Local-energy lower bounds in the ³Pᵉ sector of charges −1, −1, +2 with masses 1, 1, 1

Particles 1, 2 and 3 have charges −1, −1, +2 and masses 1, 1, 1, and move in continuous space. The first two are identical, with spin ½. With ħ = 1,
H = p₁²/2 + p₂²/2 + p₃²/2 − 2/r₁ − 2/r₂ + 1/r₁₂,
where r₁ and r₂ are measured from particle 3 and p₃ = −p₁ − p₂.
The ³Pᵉ sector has L = 1, even parity and antisymmetry in the positions of 1 and 2. It has no s orbitals, so its continuum starts at E∞ = −0.25, the 2p energy of the pair (1, 3), whose reduced mass is 0.5. Bound the bottom E₁ of its spectrum from below without knowing any higher level, with gaps relative to the binding energy B = E∞ − E₁.

Bounds and the final range are rounded outwards (lower ends down, upper ends up). Gaps come from the printed numbers.

Barta's inequality. Every function of the sector with L_z = 1 is A times a function of r₁, r₂, r₁₂, with wⱼ = xⱼ + iyⱼ and A = w₁z₂ − z₁w₂. Take φ = N exp(−S) with N = A, which needn't be normalizable. Writing ψ = φf gives ⟨H⟩ = ∫ |φ|² Σᵢ|∇ᵢf|²/(2mᵢ) + ⟨Hφ/φ⟩, so E₁ is at least the infimum of the local energy Hφ/φ = V + Σᵢ(ΔᵢS − |∇ᵢS|² + 2∇ᵢS·∇ᵢN/N)/(2mᵢ), as the kinetic energy annihilates N. The poles of the potential V cancel if S's slope in each distance is exactly that pair's reduced mass times its attraction, divided by 1 plus the order of N's zero where that pair meets, here 0.5 × 2/2 and −0.5 × 1/2. That gives S₀ = 0.5r₁ + 0.5r₂ − 0.25r₁₂ and, with θᵢ the angle at particle i,
Hφ/φ = −0.5625 + 0.125 cos θ₁ + 0.125 cos θ₂ − 0.25 cos θ₃.
This is least on a straight line, since a stationary triangle would need all three cosines' coefficients to share a strict sign. With particle 1, 2 or 3 in the middle it is −0.8125, −0.8125 or −0.0625, so E₁ ≥ −0.8125. Dropping the repulsion and p₃² gives −1, which is worse. From above, 154 Hylleraas terms give E₁ ≤ −0.359671, which sets the scale B ≈ 0.1097.

Cubic corrections. Take S = S₀ + P/(ℓ² + r₁² + r₂²) with ℓ = 9, where the cubic P leaves those slopes unchanged wherever two particles meet. Hφ/φ is concave in P, so the best P solves a convex problem. Its terms were dropped one at a time, always the one least missed on a sample of triangles. The table admits them in the reverse order, and gives the best bound so far:
term added | E₁ ≥ | gap/B
r₁₂² | −0.8125 | 4.1
(r₁³ + r₂³) | −0.637 | 2.5
(r₁ + r₂)(r₁r₂ − r₁₂²) | −0.554 | 1.8
r₁₂³ | −0.552 | 1.8
[r₁r₂(r₁ + r₂ − r₁₂) + r₁₂(r₁² + r₂²)/2] | −0.472 | 1.0
(r₁² + r₂²) | −0.4499 | 0.82
With all the terms, ℓ = 2 gives −0.484, ℓ = 4 gives −0.462, ℓ = 20 gives −0.519 and ℓ = 50 gives −0.658.

Certificates. Clearing denominators turns Hφ/φ − E into a polynomial of degree 11, and its Bernstein coefficients are checked to be nonnegative on boxes of size and shape that cover all triangles, however large. With P's coefficients rounded, which can cost a little,
P = 2.7r₁₂² − 0.35(r₁³ + r₂³) proves E₁ ≥ −0.64;
P = 2.7r₁₂² − 0.15(r₁³ + r₂³) − 0.048(r₁ + r₂)(r₁r₂ − r₁₂²) proves E₁ ≥ −0.556;
P = 1.14(r₁² + r₂²) + 2.35r₁₂² − 0.356(r₁³ + r₂³) − 0.207r₁₂³ − 0.313(r₁ + r₂)(r₁r₂ − r₁₂²) + 0.374[r₁r₂(r₁ + r₂ − r₁₂) + r₁₂(r₁² + r₂²)/2] proves E₁ ≥ −0.4509. On a few triangles, the local energy of S₀ compares as follows with that for the last P, whose three parts use the unrounded slopes:
r₁, r₂, r₁₂ | Hφ/φ for S₀ | S's three slopes | V | terms linear in S | quadratic term | Hφ/φ
3, 6, 6 | −0.484 | 0.501, 0.373, 0.0780 | −0.833 | 0.919 | −0.478 | −0.392
3, 6, 9 | −0.063 | 0.537, 0.412, 0.102 | −0.889 | 0.979 | −0.344 | −0.254
3, 15, 12 | −0.813 | 0.511, 0.112, 0.160 | −0.717 | 0.757 | −0.293 | −0.253
3, 15, 18 | −0.063 | 0.559, 0.150, 0.109 | −0.744 | 0.801 | −0.341 | −0.284
6, 9, 12 | −0.305 | 0.433, 0.266, 0.161 | −0.4722 | 0.3782 | −0.3405 | −0.4345
12, 15, 3 | −0.813 | 0.416, 0.273, −0.115 | 0.033 | 0.077 | −0.390 | −0.280

What holds the cubic bound down at ℓ = 9. The dual optimum (uncertified) is a distribution over the triangles where Hφ/φ is least, here with r₁ ≤ r₂. Each row merges nearby triangles and shows the heaviest:
weight | r₁, r₂, r₁₂
57% | 6.4, 6.4, 10.3
29% | 2.67, 2.67, ≈ 0 (flat)
14% | infinitely large, as ≈ 0 : 1.00 : 1.00 (flat)
< 1% | all others

Higher degrees. Take S = S₀ + P/(ℓ² + r₁² + r₂²)ⁿ, with P of degree 2n + 1 and ℓ from a coarse scan:
n | coefficients | ℓ | E₁ ≥ | gap/B | seconds
1 | 6 | 9 | −0.4499 | 0.82 | 0.4
2 | 23 | 6 | −0.36958 | 0.090 | 3
3 | 55 | 6 | −0.36102 | 0.012 | 10
4 | 106 | 6 | −0.359864 | 0.0018 | 40
So −0.359864 ≤ E₁ ≤ −0.359671. The binding energy lies between 0.109671 and 0.109864.